O(3) quantum rotors on the ruby lattice

Each site of the infinite ruby lattice (the 3.4.6.4 tiling) has a unit vector n with 3 components, whose squared angular momentum L² has levels l(l + 1). A site has 2 hexagon bonds and 2 triangle bonds.
H = ½ Σ L_i² − 2 Σ_hexagon n_i·n_j − 2 Σ_triangle n_i·n_j.
Bound the ground-state energy per site, e.

Bounds are rounded outwards (lower ones down, upper ones up). Gaps come from the printed bounds.

Write the coupling as −4n·γn, where the matrix γ has 1/4 on hexagon bonds and 1/4 on triangle bonds. Then −1 ≤ γ ≤ 1, and dropping L² gives e ≥ −4. Next give each bond the share |γ_ij| of its ends' kinetic energy. Its ground state is rotation invariant, and there it is |γ_ij| times the pendulum L² − 8 cos θ, with cos θ = n_i·n_j, which is tridiagonal on the zonal harmonics C_l, since cos θ C_l = ((l + 1)C_(l+1) + l C_(l−1))/(2l + 1). Its off-diagonal entries are negative, so putting any positive numbers in place of the C_l bounds it by the least ratio of a row's value to its C_l. Successive ratios C_l/C_(l−1) = 0.565, 0.338, 0.219, 0.178, 1, 1, … give at least −4.524. The shares add up to ½ per site, so e ≥ −2.262.

Completing a square gives L_i² ≥ div F_i − F_i² for any tangent field F_i. For a matrix B = b(γ), let F_i be the part of (Bn)_i tangent to the sphere, and s = n_i·(Bn)_i. Then L_i² ≥ 2(B_ii − s) + s² − (Bn)_i², and s² − 2s ≥ −1. What is left of H is a quadratic form in unit vectors, which its extreme eigenvalue bounds, so
e ≥ tr b − 1/2 − ½ max(b² + 8γ),
with the trace taken per site and the maximum over −1 ≤ γ ≤ 1. Closed walks, with steps u = 1/4 and v = 1/4, give tr γ² = 2u² + 2v² = 1/4, tr γ³ = 2v³ = 1/32, tr γ⁴ = 6u⁴ + 20u²v² + 6v⁴ = 1/8, tr γ⁵ = 30u²v³ + 10v⁵ = 5/128 and tr γ⁶ = 22u⁶ + 132u⁴v² + 138u²v⁴ + 22v⁶ = 157/2048, while tr γ = 0.
b = 2.31 − 1.73γ has tr b = 2.31 and b² + 8γ = 5.3361 + 0.0074γ + 2.9929γ² ≤ 8.337, so e ≥ −2.359.
b = 2.8 − 1.7γ − 0.85γ² has tr b = 2.5875 and b² + 8γ = 7.84 − 1.52γ − 1.87γ² + 2.89γ³ + 0.7225γ⁴ ≤ 8.063, so e ≥ −1.944.
b = 2.83 − 1.45γ − 0.74γ² − 0.46γ³ has tr b ≈ 2.63063 and b² + 8γ = 8.0089 − 0.207γ − 2.0859γ² − 0.4576γ³ + 1.8816γ⁴ + 0.6808γ⁵ + 0.2116γ⁶ ≤ 8.033, so e ≥ −1.886.
The spherical model's b = √(8 − 8γ) has tr b ≥ 2.7016 by Gauss quadrature, so e ≥ −1.799, which is the spin-wave energy less 1/2.

From above, independent rotors with |ψ|² = exp(κ cos θ) have ⟨cos θ⟩ = m(κ) = coth κ − 1/κ and energy ¼κm − 4m². At κ = 5.1, m = 0.8040 and e ≤ −1.560. The bound from a Jastrow state, |ψ|² = exp(−0.49 × potential energy), is only −0.562.

The table collects the lower bounds, by the degree of b. Gaps to −1.560 are relative to the best trial state's |e|, 1.560.
method | e ≥ | gap | seconds
single bonds | −2.262 | 45% | –
degree 1 | −2.359 | 51% | 0.004
degree 2 | −1.944 | 25% | 0.007
degree 3 | −1.886 | 21% | 0.008
degree 5 | −1.829 | 17% | 0.01
degree 8 | −1.807 | 16% | 0.06
square root | −1.799 | 15% | 0.1
So −1.799 ≤ e ≤ −1.560. Second-order perturbation theory gives −(4 + 4)/6 ≈ −1.333, above a trial state. Spin waves give −4 + 2.702 ≈ −1.30, above a trial state.

With the coupling scaled, and the better lower bound's gap relative to the size of the upper bound:
factor | e ≥ (bonds) | e ≥ (square root) | e ≤ | state | gap
1/8 | −0.0790 | −0.0338 | −0.0196 | Jastrow | 72%
1/4 | −0.279 | −0.150 | −0.069 | Jastrow | 117%
1/2 | −0.855 | −0.590 | −0.401 | product | 47%
2 | −5.432 | −4.680 | −4.383 | product | 6.8%
4 | −12.26 | −11.10 | −10.72 | product | 3.5%
16 | −56.28 | −53.70 | −53.06 | product | 1.2%